The dipole moment μ_y of cytosine from density matrices under an energy cap

Cytosine, C₄H₅N₃O, is the planar ring NH–C(O)–N–C(NH₂)–CH–CH, numbered 1 to 6 in that order, with O7 on C2 and N8 on C4. The ring atoms lie on a circle in the yz plane, with z pointing from its centre to N1 and numbers increasing from +z towards +y, and outside bonds are radial (120° angles within substituents). It has N1–C2 = 1.41, C2–N3 = 1.39, N3–C4 = 1.32, C4–C5 = 1.44, C5–C6 = 1.36, C6–N1 = 1.36, C2–O7 = 1.22, C4–N8 = 1.35, N–H = 1.01 and C–H = 1.09 Å. Ĥ is the Coulomb Hamiltonian of 10 π electrons (48 more are frozen) in 8 orbitals: π₁² π₂² π₃² π₄² π₅² of Hartree–Fock (RHF) in cc-pVDZ, and the 3 virtual π combinations closest to the STO-3G space. Its rounded integrals define a finite-basis problem, not the continuum one. Energies are in mEh, with totals counted from E(RHF) = −392.645 Eh. The Fock levels are π₁ −616 (28% on N1), π₂ −534 (43% on N8), π₃ −479 (36% on O7), π₄ −377 (41% on N8), π₅ −331 (30% on C5), π₆ 193 (37% on C6), π₇ 269 (38% on C2) and π₈ 427 (23% on C4). Percentages are uncertified weights of orbitals on atoms and, below, of vectors in excitations i → a of the RHF determinant (only the largest are listed).

ψ is the lowest of 1176 ¹A′ states (in Cs), and A is the dipole moment μ_y, Σqy over all charges q, about the centre of nuclear charge (in D). Operators are projected on these states. Enclose ⟨A⟩ in ψ by semidefinite programs over the 1108 elements of the one- and two-electron density matrices, given the electron number N, the spin S and an upper bound U on the energy. Bounds are rounded outwards. Widths are taken from the printed bounds; other table entries, intermediate steps and diagnostics use unrounded values.

The one-electron matrix of A has the rounded eigenvalues −9.58, −4.59, −4.23, 1.08, 1.15, 1.32, 7.03, 7.24, and the frozen electrons add −2.68. Filling the unrounded ones from either end with 5 pairs gives A₋ = −35.1 ≤ A ≤ A₊ = 33. Shell by shell, RHF gives −2.680 (frozen electrons) − 2×0.421 (π₁) + 2×0.338 (π₂) − 2×2.394 (π₃) + 2×0.409 (π₄) − 2×0.105 (π₅) ≈ −7.03. Every state has ⟨O†O⟩ ≥ 0 for O ~ aa (D), a†a† (Q) and a†a (G), and ⟨O†O + OO†⟩ ≥ 0 for aaa (T1). For O ~ a†a that keep its spin and spatial symmetry, the eigenstate ψ also obeys 28 Brillouin equations ⟨[Ĥ, O]⟩ = 0 (B) and, being the lowest, stability, ⟨[O†, [Ĥ, O]]⟩ ≥ 0 (St). So ⟨A⟩ lies between the extremes of A over all density matrices that pass these tests and have ⟨Ĥ⟩ ≤ U; no gap is needed. With U = −60.66, from full CI, verified dual solutions give these intervals, whose widths are in units of 0.700, the distance from RHF's −7.026 to the uncertified true −6.326:
conditions | largest block | seconds | energy ≥ | ⟨A⟩ | width
D and occupations ≤ 2 | 36 | 2.0 | −3801 | [−35.1, 33.0] | 97
DQ | 36 | 3.2 | −220 | [−12.9, 3.2] | 23
DQG | 64 | 8.8 | −71 | [−8.2, −4.5] | 5.3
DQG + B | 64 | 7.3 | −71 | [−7.2, −5.4] | 2.6
DQG + T1 | 168 | 30 | −64.3 | [−7.5, −5.2] | 3.3
DQG + T1 + B | 168 | 34 | −64.3 | [−6.9, −5.8] | 1.6

B removes 51% of the DQG width. It cannot raise the energy bound, since the relaxed set is closed under orbital rotations. T1 takes the distance from that bound to U from 10.34 to 3.64, for which a square-root law predicts a width of 3.7×√(3.64/10.34) ≈ 2.2; it is 2.3. Keeping occupations between 0 and 2, DQG + B gives [−7.4, −5.3] without D, [−8.1, −4.3] without Q and [−11.5, 2.0] without G.

On states of this N and S, with the squares O†O sorted by O's spin, the DQG certificates read, with rounded multipliers, A + 8.2 ⪰ 0.0911(U − Ĥ) + squares, whose mean in ψ includes 44% from singlet G, 23% from triplet G and 20% from singlet Q; and −4.5 − A ⪰ 0.0893(U − Ĥ) + squares, whose mean in ψ includes 44% from singlet G, 22% from triplet G and 18% from singlet Q. DQG's extreme one-electron density matrices (uncertified) differ most in:
element | of A | at the minimum | in ψ | at the maximum
π₅–π₇ | 2.78 | −0.134 | 0.014 | 0.128
π₅–π₆ | 1.6 | −0.057 | 0.061 | 0.122
π₃–π₇ | 1.42 | −0.003 | 0.029 | 0.102
π₄–π₆ | 1.15 | −0.017 | 0.018 | 0.083
The minimum has |⟨[Ĥ, O]⟩| = 130 for the rotation of π₅ into π₇, and a violated doublet T1 condition, led by a(π₄) a(π₅) a(π₆). The maximum has |⟨[Ĥ, O]⟩| = 120 for the rotation of π₅ into π₇, and a violated doublet T1 condition, led by a(π₄) a(π₇) a(π₅).

Looser caps give these intervals, beside the extremes over genuine states under the same cap:
cap U | all ¹A′ states (uncertified) | DQG | DQG + B | DQG + B + St
none | – | [−35.1, 33.0] | [−34.2, 31.2] | [−20.5, 12.5]
0 (RHF) | [−10.9, −1.9] | [−11.3, −1.5] | [−8.8, −3.6] | [−8.8, −3.6]
−57.4 (CISD) | [−7.4, −5.3] | [−8.5, −4.2] | [−7.3, −5.2] | [−7.3, −5.2]
−60.66 (full CI) | [−6.39, −6.27] | [−8.2, −4.5] | [−7.2, −5.4] | [−7.2, −5.4]

Under the RHF cap, DQG + B gives a narrower interval than perfect knowledge of which density matrices belong to states would. With no cap, B and St leave 48% of DQG's interval, and B alone 96%. The RHF value, −7.03, is first excluded by DQG + T1 + B, and that proves that correlation in this space raises ⟨A⟩ by 0.1 to 1.3 D. ⟨A⟩ is negative, as DQG is the first to prove.